Klein–Gordon levels of a spinless particle in the soft-core Coulomb potential, from both sides

In the continuum in three dimensions (ħ = c = 1, unit mass), (E − V)²ψ = (1 − ∇²)ψ with V = −2/√(r² + 1). Bound the lowest positive E for ℓ = 1, ℓ = 2 and ℓ = 3. Errors are relative to the binding energy 1 − E.

Bounds are rounded outwards (lower ones down, upper ones up). Errors come from the printed numbers.

In each sector, and for any φ(r), completing a square gives 1 − ∇² ≥ M = 1 + φ′ + (2ℓ + 2)φ/r − φ². A solution needs (E − V)² ≥ M somewhere, and V ≤ 0, so E ≥ inf L with L = V + √M. From above, a trial energy E < 1 is at or above the level once ⟨(E − V)²⟩ ≥ 1 + ⟨p²⟩ in some state, so any reduced radial function u gives E ≤ ⟨V⟩ + √(1 + ⟨p²⟩ − ⟨V²⟩ + ⟨V⟩²). From a simple start, and with coefficients from convex optimization, each step adds the term that does best and can be rounded and proved in interval arithmetic, with near ties going to the shorter formula. A few of the others, picked by rank, are compared with it, using unrounded and uncertified optima. The tables give L at a few radii, the lower bound's error, and the time to round and prove it. Errors are measured from the middle of a validated node count's interval.

Take ℓ = 1.
1. With φ = 0.87, M = 3.48/r + 0.2431 and L ≥ 0.489, tightest at r ≈ 1.3 and ∞.
2. Adding r/(4 + r²) removes 61% of the error. That gain would be 83% as large with e^(−0.1r) and 32% with e^(−0.5r). With φ = 0.8 + 0.7r/(4 + r²), M = 3.2/r + 0.36 + 3.5/(4 + r²) − 1.12r/(4 + r²) − 1.89r²/(4 + r²)² and L ≥ 0.519, tightest at r ≈ 2.1.
3. Adding r/(0.04 + r²) removes 88% of the error. That gain would be 99.7% as large with r/√(1 + r²) and 71% with r/(0.2 + r). With φ = 0.82 + 0.9r/(4 + r²) − 0.24r/(0.04 + r²), M = 3.28/r + 0.3276 − 1.2/(0.04 + r²) + 0.3936r/(0.04 + r²) + 4.5/(4 + r²) − 1.476r/(4 + r²) + 0.4224r²/(0.04 + r²)² + 0.432r²/((0.04 + r²)(4 + r²)) − 2.61r²/(4 + r²)² and L ≥ 0.5357, tightest at r ≈ 1.1 and 3.2.
4. Adding r e^(−0.5r) removes 32% of the error. That gain would be 83% as large with r/(0.2 + r) and 25% with e^(−0.2r). With φ = 0.8 + 1.39r/(4 + r²) − 0.234r/(0.04 + r²) − 0.1444r e^(−0.5r), φ′ + 4φ/r = 3.2/r + 1.39(20 + 3r²)/(4 + r²)² − 29.25(1 + 15r²)/(1 + 25r²)² + 0.0722(r − 10)e^(−0.5r) and L ≥ 0.5364, tightest at r ≈ 1.1 and 2.7.
A node count gives 0.5378961 < E < 0.5378962.
step | L(0.7) | L(1.4) | L(2.3) | L(3.6) | L(6) | error | time
1 | 0.645 | 0.489 | 0.528 | 0.565 | 0.578 | 11% | 30 ms
2 | 0.705 | 0.530 | 0.520 | 0.529 | 0.549 | 4.1% | 70 ms
3 | 0.5532 | 0.5370 | 0.5375 | 0.5360 | 0.5438 | 0.48% | 0.1 s
4 | 0.5484 | 0.5378 | 0.5370 | 0.5376 | 0.5386 | 0.32% | 0.2 s
u = r² e^(−0.91r) has ⟨p²⟩ = 0.8281, ⟨V⟩ ≈ −0.77960 and ⟨V²⟩ ≈ 0.69588, so the root is about 1.31909 and E ≤ 0.5395 (0.35%). u = r² e^(−0.979√(r² + 0.64)) has ⟨p²⟩ ≈ 0.8384600, ⟨V⟩ ≈ −0.7875796 and ⟨V²⟩ ≈ 0.7016414, so the root is about 1.3255566 and E ≤ 0.537977 (0.017%). The Schrödinger level, near 0.6100 with its rest mass, is too high by about 16%.

Take ℓ = 2. As V ≥ −2/r, N = ½ + √(6.25 − 4) ≈ 2.00000 gives E ≥ N/√(N² + 4) ≥ 0.707 (22%).
1. With φ = 0.7, M = 4.2/r + 0.51 and L ≥ 0.709, tightest at r ≈ 1.5 and ∞.
2. Adding r/√(100 + r²) removes 97% of the error. That gain would be 99.8% as large with e^(−0.1r). With φ = 0.833 − 0.185r/√(100 + r²), M = 4.998/r + 0.306111 − 1.295/√(100 + r²) + 0.30821r/√(100 + r²) − 0.034225r²/(100 + r²) + 0.185r²/(100 + r²)^(3/2) and L ≥ 0.7582, tightest at r ≈ 2.5 and 6.0.
3. Adding e^(−2r) removes 57% of the error. That gain would be 81% as large with r e^(−2r). With φ = 0.825 − 0.175r/√(100 + r²) − 0.8e^(−2r), M = 4.95/r + 0.319375 − 1.225/√(100 + r²) + 0.28875r/√(100 + r²) − 0.030625r²/(100 + r²) + 0.175r²/(100 + r²)^(3/2) − 4.8e^(−2r)/r + 2.92e^(−2r) − 0.28r e^(−2r)/√(100 + r²) − 0.64e^(−4r) and L ≥ 0.75918, tightest at r ≈ 2.6 and 5.8.
A node count gives 0.759910 < E < 0.759911.
step | L(1) | L(2.7) | L(4.2) | L(6.3) | L(10) | error | time
1 | 0.756 | 0.743 | 0.766 | 0.771 | 0.765 | 21% | 30 ms
2 | 0.8674 | 0.7584 | 0.7588 | 0.7583 | 0.7610 | 0.71% | 80 ms
3 | 0.8008 | 0.75919 | 0.75947 | 0.75925 | 0.76162 | 0.30% | 0.2 s
u = r³ e^(−0.75r) has ⟨p²⟩ = 9/16 = 0.5625, ⟨V⟩ ≈ −0.476297 and ⟨V²⟩ ≈ 0.260843, so the root is about 1.236332 and E ≤ 0.76004 (0.054%).

Take ℓ = 3. As V ≥ −2/r, N = ½ + √(12.25 − 4) ≈ 3.37228 gives E ≥ N/√(N² + 4) ≥ 0.8601 (4.1%).
1. With φ = 0.57, M = 4.56/r + 0.6751 and L ≥ 0.817, tightest at r ≈ 1.6 and ∞.
2. Adding 1/(2 + r) removes 99.7% of the error. That gain would be 99.8% as large with r/(4 + r²). With φ = 0.4975 + 0.628/(2 + r), M = 3.98/r + 0.75249375 + 5.024/(r(2 + r)) − 0.62486/(2 + r) − 1.022384/(2 + r)² and L ≥ 0.8655, tightest at r ≈ 4.8 and 10.
3. Adding e^(−r) removes 58% of the error. That gain would be 69% as large with r/(4 + r²). With φ = 0.497 + 0.6273/(2 + r) − 0.14e^(−r), M = 3.976/r + 0.752991 + 5.0184/(r(2 + r)) − 0.6235362/(2 + r) − 1.02080529/(2 + r)² − 1.12e^(−r)/r + 0.27916e^(−r) + 0.175644e^(−r)/(2 + r) − 0.0196e^(−2r) and L ≥ 0.865578, tightest at r ≈ 3.4 and 8.3.
A node count gives 0.86563498 < E < 0.86563499.
step | L(3) | L(5) | L(7.5) | L(11) | L(20) | error | time
1 | 0.849 | 0.868 | 0.868 | 0.863 | 0.850 | 36% | 30 ms
2 | 0.86695 | 0.86551 | 0.86553 | 0.86551 | 0.86573 | 0.10% | 0.1 s
3 | 0.865662 | 0.865625 | 0.865581 | 0.865608 | 0.865912 | 0.042% | 0.2 s
u = r⁴ e^(−0.56r) has ⟨p²⟩ = 0.3136, ⟨V⟩ ≈ −0.275993 and ⟨V²⟩ ≈ 0.086160, so the root is about 1.141758 and E ≤ 0.86577 (0.10%). u = r^3.7 e^(−0.521r) has ⟨p²⟩ ≈ 0.31752178, ⟨V⟩ ≈ −0.27740503 and ⟨V²⟩ ≈ 0.08791309, so the root is about 1.14304954 and E ≤ 0.8656446 (0.0072%).

Without the node counts, the best bounds above put the steps from one of these levels to the next between 0.2212 and 0.2237, and between 0.10553 and 0.10647.